16 s and d bosons between the U(5) and O(6) limits: the lowest L = 4 level

In the interacting boson model of a nucleus, 16 bosons occupy one s and five d states. With n_d the number of d bosons, d̃_m = (−1)^m d_(−m) and T_k = [d† × d̃] coupled to rank k,
H = 55 n_d − Q·Q, Q = d†s + s†d̃,
in units of the quadrupole strength. Bound E, the lowest energy with angular momentum L = 4.

After allowing for any numerical error, bounds are rounded outwards (lower ones down, upper ones up), and gaps come from the printed numbers. In the pair matrices, diagonal elements are rounded down, and the others away from zero.

Q is a generator of O(6), and Q·Q = σ(σ + 4) − τ(τ + 3) in the labels of O(6) and O(5). So at L = 4, H = f − σ(σ + 4), with f = 55 n_d + τ(τ + 3), and E is at least the sum of the parts' minima. This L allows τ = 2, 3, 4, 5, 6, … with n_d = τ, τ + 2, …, and f is least at n_d = 2, τ = 2. With σ ≤ 16, E ≥ 120 − 320 ≥ −200.00. The two parts both conserve τ, and together are tridiagonal in n_d, since σ(σ + 4) = 16·20 − P†P with P = d̃·d̃ − s². At τ = 2 the diagonal is (−18, 60, 154, 264, 390, 532, 690, 864) and the off-diagonal −(√3276, √5808, √7020, √6720, √5100, √2736, √588), with no eigenvalue below −56.38. Next, τ = 3 has none below −17.36, τ = 4 none below 26.65 and τ = 5 none below 75.28, nor do the remaining τ. So E ≥ −56.38, which is sharp up to rounding, as these matrices are all of H.

H is also a sum over 120 pairs, once one-body terms are shared among 15 partners. On the pair states (s², d²) of spin 0, (sd, d²) of spin 2 and d² of spin 4, the pair Hamiltonian, rounded so that its lowest eigenvalues can only fall, is [−0.6667, −4.4722; −4.4722, 7.2], [1.2666, 0; 0, 7.2] and 7.2, with lowest eigenvalues ≥ −2.6892, 1.2666 and 7.2. So E ≥ 120·(−2.6892) ≥ −322.71. Fixing ⟨L·L⟩ = 20 gives −179.06. That optimum is no state, since its unrounded moments give ⟨|d†s − s†d̃|²⟩ ≈ −138 and ⟨T₃·T₃⟩ ≈ −10.

Squares of one-body operators can't be negative, so they can be subtracted from H first, as can any multiple of L·L − 20, which vanishes in this sector. The best choice, rounded, is O₁†·O₁ + 0.91 (L·L − 20), with O₁ = −0.5 d†s + 1.2 s†d̃. The pair matrices become [−0.6817, −1.7889; −1.7889, 17.3516], [−0.815, 0; 0, 11.8916] and −0.8484, with lowest eigenvalues ≥ −0.8575, −0.815 and −0.8484. So E ≥ 120·(−0.8575) ≥ −102.90. Unrounded, the bound is −101.88. Reoptimized, it falls to −138.46 without the squares of rank 2, while any other one kind can be left out to these digits.

The lowest L = 4 states of the three symmetry limits, and diagonalization (813 states), give upper bounds. The relaxations' moments are uncertified.
source | bound on E | ⟨n_d⟩ | ⟨n_d²⟩ | ⟨Q·Q⟩
U(5) vibrator | ≤ −17.99 | 2.00 | 4.00 | 128.00
O(6) γ-soft rotor | ≤ 94.42 | 7.35 | 58.20 | 310.00
SU(3) rotor | ≤ 310.02 | 10.43 | 112.46 | 263.64
diagonalization | ≤ −56.37 | 2.81 | 9.31 | 210.66
with squares (30 ms) | ≥ −101.88 | 1.53 | 8.17 | 186.00
pairs and L·L (20 ms) | ≥ −179.06 | 1.89 | 30.17 | 282.75
So −56.38 ≤ E ≤ −56.37, with the lower bound from the tridiagonal matrices. Relative to the quadrupole energy 210.66, the gaps are 68% for the separate Casimirs, 58% for pairs with ⟨L·L⟩ fixed and 22% with squares. Those last two fix only the mean of L·L, and mixing 5/264 of the true L = 32 level into the L = 0 one meets that at the energy (5/264)·864.00 + (259/264)·(−117.06) ≈ −98.48, which no positivity condition could exclude.

Two lower bounds and the upper bound, for even L up to 8:
L | tridiagonal | with squares | E ≤
0 | −117.07 | −117.87 | −117.06
2 | −89.89 | −114.06 | −89.88
4 | −56.38 | −101.88 | −56.37
6 | −17.36 | −81.85 | −17.35
8 | 26.65 | −54.54 | 26.66
E(2) − E(0) lies between 27.17 and 27.19, and the ratio [E(4) − E(0)]/[E(2) − E(0)] between 2.23 and 2.24, which excludes a harmonic vibrator's 2 and a rigid rotor's 10/3.